Choosing moments to bound the energy of a complete bipartite graph of 2 and 5 sites in the extended Hubbard model

The seven sites have one orbital each, and the 10 bonds are 2–3, 1–3, 1–4, 1–5, 1–6, 1–7, 2–4, 2–5, 2–6 and 2–7. The Hamiltonian is H = −t Σ hᵢⱼ + U Σ nᵢ↑nᵢ↓ + V Σ (nᵢ − 1)(nⱼ − 1), where hᵢⱼ = Σσ (c†ᵢσ cⱼσ + h.c.) hops along a bond. Here t = 1, U = 8 and V = 3 on the bonds, so energies are in units of t.

E₀ is the lowest energy of this finite lattice model with seven electrons. Which of 11 families of constraints raise a lower bound on it most?

Bounds are rounded outwards (lower ones down, upper ones up), and in the table of candidates, shares between 1.5% and 2% are rounded down. Unless stated otherwise, gaps and percentages come from the printed numbers.

The one-electron levels are ±3.162 and 0 (five times), so seven free electrons leave an open shell, with five in the five orbitals at 0, at a total of −6.32. With the interaction, the best determinant found, with Sᶻ = 3/2, gives E₀ ≤ −3.04804, and a Lanczos vector of spin 3/2 over 1225 determinants gives E₀ ≤ −3.30667. Their difference, 0.25863, serves as the correlation energy.

A ground state chosen with total Sᶻ = ½ makes the matrix ⟨A†B⟩ positive semidefinite for A, B in any list of operators, and has ⟨A†(Σnᵢ − 7)⟩ = ⟨A†(Sᶻ − ½)⟩ = 0, so the least ⟨H⟩ under these conditions is a lower bound. The first list has 1, cᵢσ, nᵢ, nᵢ↑nᵢ↓, cᵢ↑cᵢ↓, the spins Sᵢ and their adjoints. Averaging over particle–hole conjugation and the 240 permutations of the sites that preserve H leaves 26 unknown moments, and the bound is −7.12456. No state has the optimal moments found. They make site 1 empty, single and double with probabilities p₀ = 0.500, p₁ = 0.000 and p₂ = 0.500, for which Cauchy–Schwarz limits √(⟨h₁₃⟩² + ⟨h₁₄⟩² + ⟨h₁₅⟩² + ⟨h₁₆⟩² + ⟨h₁₇⟩²) to √(8p₁)(√p₀ + √p₂) = 0.00, yet they have √(0.632² + 0.632² + 0.632² + 0.632² + 0.632²) = 1.41.

At site 1 the equations of motion are
  [c₁↑, H] = −c₃↑ − c₄↑ − c₅↑ − c₆↑ − c₇↑ + 8n₁↓c₁↑ + φc₁↑,
  [n₁↓c₁↑, H] = 8n₁↓c₁↑ + φn₁↓c₁↑ − (n₁↓c₃↑ − S⁻₁c₃↓ + c†₃↓c₁↑c₁↓) − (n₁↓c₄↑ − S⁻₁c₄↓ + c†₄↓c₁↑c₁↓) − (n₁↓c₅↑ − S⁻₁c₅↓ + c†₅↓c₁↑c₁↓) − (n₁↓c₆↑ − S⁻₁c₆↓ + c†₆↓c₁↑c₁↓) − (n₁↓c₇↑ − S⁻₁c₇↓ + c†₇↓c₁↑c₁↓),
where φ = 3(n₃ − 1) + 3(n₄ − 1) + 3(n₅ − 1) + 3(n₆ − 1) + … is the potential of the other sites.
They suggest some of these 11 candidates, each taken together with adjoints, spin-rotated images and i ↔ j:
- Hubbard operators: nᵢ↓cᵢ↑ on the 7 sites
- hops: Σσ c†ᵢσ cⱼσ on the 10 bonds
- triplet pairs: cᵢ↑cⱼ↑ on the 10 bonds
- spin-dressed electrons: Sᶻᵢcⱼ↑ + S⁻ᵢcⱼ↓ on the 10 bonds
- charge-dressed electrons: nᵢcⱼ↑ on the 10 bonds
- pair-dressed holes: c†ⱼ↓cᵢ↑cᵢ↓ on the 10 bonds
- electron triples: cᵢ↑cᵢ↓cⱼ↑ on the 10 bonds
- spin-dressed Hubbard operators: Sᶻᵢ(nⱼ↓ − ½)cⱼ↑ + S⁻ᵢ(nⱼ↑ − ½)cⱼ↓ on the 10 bonds
- distant hops: c†ᵢσ cₖσ′ on the 11 pairs i, k two bonds apart
- two-site density matrices: ρ ⪰ 0 on the 10 bonds
- three-site density matrices: ρ ⪰ 0 on the 25 connected triples

Each round tries every candidate left. The table gives the share of the remaining gap that it closes, and the best is kept. A row ends when its family is kept. We stop after six rounds. Figures for sets whose bounds aren't printed use unrounded values.

candidate | round 1 | round 2 | round 3 | round 4 | round 5 | round 6
Hubbard operators | 5% | 59% | 58%
hops | 27% | 9% | 40% | 4% | 6% | 1%
triplet pairs | 0% | 1% | 0% | 0% | 0% | 0%
spin-dressed electrons | 0.2% | 53% | 15% | 47%
charge-dressed electrons | 45% | 13% | 13% | 29% | 46%
pair-dressed holes | 0% | 3% | 1.9% | 2% | 10% | 10%
electron triples | 21% | 4% | 1% | 0% | 0.3% | 0.1%
spin-dressed Hubbard operators | <0.1% | 6% | 1% | 24% | 29% | 71%
distant hops | 2% | 67%
two-site density matrices | 31% | 0% | 0% | 0% | 0% | 0%
three-site density matrices | 60%

round | added | moments | largest block | seconds for the kept set | E₀ ≥ | gap/correlation energy
1 | three-site density matrices | 139 | 9 | 0.1 | −4.81846 | 585%
2 | distant hops | 148 | 12 | 0.1 | −3.80845 | 194%
3 | Hubbard operators | 148 | 12 | 0.1 | −3.51611 | 81%
4 | spin-dressed electrons | 151 | 12 | 0.2 | −3.41706 | 43%
5 | charge-dressed electrons | 158 | 14 | 0.2 | −3.36683 | 23%
6 | spin-dressed Hubbard operators | 169 | 18 | 0.2 | −3.32395 | 6.7%

The distant hops work together with the three-site density matrices: they raise the bound by 0.086 in round 1, but by 1.01001 in round 2. Once the distant hops are in, the gain from spin-dressed electrons falls from 0.807 to 0.077. Leaving one family out of the final set multiplies its gap by 34 (three-site density matrices), 1.64 (distant hops), 16 (Hubbard operators), 3.3 (spin-dressed electrons), 4.6 (charge-dressed electrons) and 3.5 (spin-dressed Hubbard operators).

Here are some uncertified moments of the optima found, beside the symmetry-averaged trial state's.

moment | round 1 | round 2 | round 6 | trial state
⟨n₁↑n₁↓⟩ | 0.065 | 0.091 | 0.083 | 0.081
⟨n₃↑n₃↓⟩ | 0.041 | 0.064 | 0.036 | 0.035
⟨h₁₃⟩ | 0.631 | 0.601 | 0.510 | 0.508
⟨S₁·S₃⟩ | −0.306 | −0.202 | −0.275 | −0.282

The mean occupations per one-electron orbital, each rounded on its own, are:

level | round 1 | round 2 | round 6 | trial state
−3.162 | 1.997 | 1.951 | 1.807 | 1.804
0.000 | 1.000 | 1.000 | 1.000 | 1.000
3.162 | 0.003 | 0.049 | 0.193 | 0.196

With the multipliers checked in interval arithmetic, the families kept give −3.32395 ≤ E₀ ≤ −3.30667. For other values of V, here is the bracket with the first list and Hubbard operators, and the share of it that one more family closes.

V | 0 | 1 | 2 | 4 | 8
E₀ ≤ | −2.543 | −2.766 | −3.019 | −3.632 | −17.106
E₀ ≥ | −3.429 | −3.961 | −4.634 | −10.038 | −23.788
hops | 0% | 4% | 7% | 15% | 12%
triplet pairs | 0% | 0% | 0% | 0% | 0%
spin-dressed electrons | 84% | 64% | 46% | 2% | 0%
charge-dressed electrons | 10% | 30% | 43% | 44% | 38%
pair-dressed holes | 2% | 1% | 0% | 0% | 0%
electron triples | 0% | 2% | 4% | 58% | 64%
spin-dressed Hubbard operators | 27% | 11% | 0% | 0% | 0%
distant hops | 0% | 0.1% | 0.3% | 7% | 8%
two-site density matrices | 0% | 2% | 4% | 58% | 64%
three-site density matrices | 88% | 87% | 86% | 70% | 87%